The zero-point energy of springs on a triangular prism

Each site has a position x and a momentum p = −i∂/∂x. Enclose the lowest eigenvalue E₀ of
  (a) 2H = Σ pᵢ² + x₁² + x₂² + x₃² + x₄² + x₅² + x₆² + (x₁ − x₂)² + (x₁ − x₃)² + 3(x₁ − x₄)² + (x₂ − x₃)² + 3(x₂ − x₅)² + 3(x₃ − x₆)² + (x₄ − x₅)² + (x₄ − x₆)² + (x₅ − x₆)²
  (b) 2H = Σ pᵢ² + 2x₁² + 2x₂² + 2x₃² + 2x₄² + 2x₅² + 2x₆² + 3(x₁ − x₂)² + 3(x₁ − x₃)² + (x₁ − x₄)² + 3(x₂ − x₃)² + (x₂ − x₅)² + (x₃ − x₆)² + 3(x₄ − x₅)² + 3(x₄ − x₆)² + 3(x₅ − x₆)²

Bounds are rounded outwards (lower ones down, upper ones up), and the rounded matrix W has its diagonal lowered where the proof needs it. Percentages come from the rounded numbers as printed.

(a) The potential is xᵀKx/2, with K = [[6, −1, −1, −3, 0, 0], [−1, 6, −1, 0, −3, 0], [−1, −1, 6, 0, 0, −3], [−3, 0, 0, 6, −1, −1], [0, −3, 0, −1, 6, −1], [0, 0, −3, −1, −1, 6]]. Dropping the springs gives E₀ ≥ 3, and a product of Gaussians gives E₀ ≤ ½Σ√Kᵢᵢ = 3√6 ≤ 7.3485. The exact answer is ½ tr √K, so let W be a rounded, symmetric √K. With A = ∇ + Wx and R = K − W², 2H = A†·A + ΣWᵢᵢ + xᵀRx. If R is diagonally dominant then R ⪰ 0, and ½ tr W is a lower bound. The energy of the state exp(−xᵀWx/2) exceeds that by ¼ tr(RW⁻¹), which is at most (tr R)/(4w) if W ⪰ w > 0.

Keeping only the diagonal and the bonds, take W = [[2, −0.3, −0.3, −0.7, 0, 0], [−0.3, 2, −0.3, 0, −0.7, 0], [−0.3, −0.3, 2, 0, 0, −0.7], [−0.7, 0, 0, 2, −0.3, −0.3], [0, −0.7, 0, −0.3, 2, −0.3], [0, 0, −0.7, −0.3, −0.3, 2]].
Then R = [[1.33, 0.11, 0.11, −0.2, −0.42, −0.42], [0.11, 1.33, 0.11, −0.42, −0.2, −0.42], [0.11, 0.11, 1.33, −0.42, −0.42, −0.2], [−0.2, −0.42, −0.42, 1.33, 0.11, 0.11], [−0.42, −0.2, −0.42, 0.11, 1.33, 0.11], [−0.42, −0.42, −0.2, 0.11, 0.11, 1.33]], whose diagonal dominates by 0.07, 0.07, 0.07, 0.07, 0.07, 0.07. So E₀ ≥ 6. Gershgorin's discs give w = 0.7, and E₀ ≤ 6 + 7.98/(4·0.7) = 8.85, which does not improve on the earlier upper bound.

Take W = [[2.3, −0.26, −0.26, −0.66, −0.08, −0.08], [−0.26, 2.3, −0.26, −0.08, −0.66, −0.08], [−0.26, −0.26, 2.3, −0.08, −0.08, −0.66], [−0.66, −0.08, −0.08, 2.3, −0.26, −0.26], [−0.08, −0.66, −0.08, −0.26, 2.3, −0.26], [−0.08, −0.08, −0.66, −0.26, −0.26, 2.3]].
Then R = [[0.1264, 0.0164, 0.0164, −0.0472, −0.0168, −0.0168], [0.0164, 0.1264, 0.0164, −0.0168, −0.0472, −0.0168], [0.0164, 0.0164, 0.1264, −0.0168, −0.0168, −0.0472], [−0.0472, −0.0168, −0.0168, 0.1264, 0.0164, 0.0164], [−0.0168, −0.0472, −0.0168, 0.0164, 0.1264, 0.0164], [−0.0168, −0.0168, −0.0472, 0.0164, 0.0164, 0.1264]], whose diagonal dominates by 0.0128, 0.0128, 0.0128, 0.0128, 0.0128, 0.0128. So E₀ ≥ 6.9. Gershgorin's discs give w = 0.96, and E₀ ≤ 6.9 + 0.7584/(4·0.96) = 7.0975.

Hence 6.9 ≤ E₀ ≤ 7.0975, a gap of 4.8% of the upper bound on what the springs add (7.0975 − 3 = 4.0975). Numerically (uncertified) E₀ ≈ 6.9852, so the upper bound has 57% of the slack.

(b) Now K = [[9, −3, −3, −1, 0, 0], [−3, 9, −3, 0, −1, 0], [−3, −3, 9, 0, 0, −1], [−1, 0, 0, 9, −3, −3], [0, −1, 0, −3, 9, −3], [0, 0, −1, −3, −3, 9]]. Without springs, E₀ ≥ 3√2 ≥ 4.2426, and a product of Gaussians gives E₀ ≤ ½Σ√Kᵢᵢ = 9.

Take W = [[2.7, −0.6, −0.6, −0.2, 0, 0], [−0.6, 2.7, −0.6, 0, −0.2, 0], [−0.6, −0.6, 2.7, 0, 0, −0.2], [−0.2, 0, 0, 2.7, −0.6, −0.6], [0, −0.2, 0, −0.6, 2.7, −0.6], [0, 0, −0.2, −0.6, −0.6, 2.7]].
Then R = [[0.95, −0.12, −0.12, 0.08, −0.24, −0.24], [−0.12, 0.95, −0.12, −0.24, 0.08, −0.24], [−0.12, −0.12, 0.95, −0.24, −0.24, 0.08], [0.08, −0.24, −0.24, 0.95, −0.12, −0.12], [−0.24, 0.08, −0.24, −0.12, 0.95, −0.12], [−0.24, −0.24, 0.08, −0.12, −0.12, 0.95]], whose diagonal dominates by 0.15, 0.15, 0.15, 0.15, 0.15, 0.15. So E₀ ≥ 8.1. Gershgorin's discs give w = 1.3, and E₀ ≤ 8.1 + 5.7/(4·1.3) = 2391/260 ≤ 9.1962, which does not improve on the earlier upper bound.

Take W = [[2.82, −0.58, −0.58, −0.2, −0.04, −0.04], [−0.58, 2.82, −0.58, −0.04, −0.2, −0.04], [−0.58, −0.58, 2.82, −0.04, −0.04, −0.2], [−0.2, −0.04, −0.04, 2.82, −0.58, −0.58], [−0.04, −0.2, −0.04, −0.58, 2.82, −0.58], [−0.04, −0.04, −0.2, −0.58, −0.58, 2.82]].
Then R = [[0.3316, −0.0828, −0.0828, 0.0352, −0.0528, −0.0528], [−0.0828, 0.3316, −0.0828, −0.0528, 0.0352, −0.0528], [−0.0828, −0.0828, 0.3316, −0.0528, −0.0528, 0.0352], [0.0352, −0.0528, −0.0528, 0.3316, −0.0828, −0.0828], [−0.0528, 0.0352, −0.0528, −0.0828, 0.3316, −0.0828], [−0.0528, −0.0528, 0.0352, −0.0828, −0.0828, 0.3316]], whose diagonal dominates by 0.0252, 0.0252, 0.0252, 0.0252, 0.0252, 0.0252. So E₀ ≥ 8.46. Gershgorin's discs give w = 1.38, and E₀ ≤ 8.46 + 1.9896/(4·1.38) ≤ 8.8205.

Hence 8.46 ≤ E₀ ≤ 8.8205, a gap of 7.9% of the upper bound on what the springs add (8.8205 − 4.2426 = 4.5779). Numerically E₀ ≈ 8.6293, so the upper bound has 53% of the slack.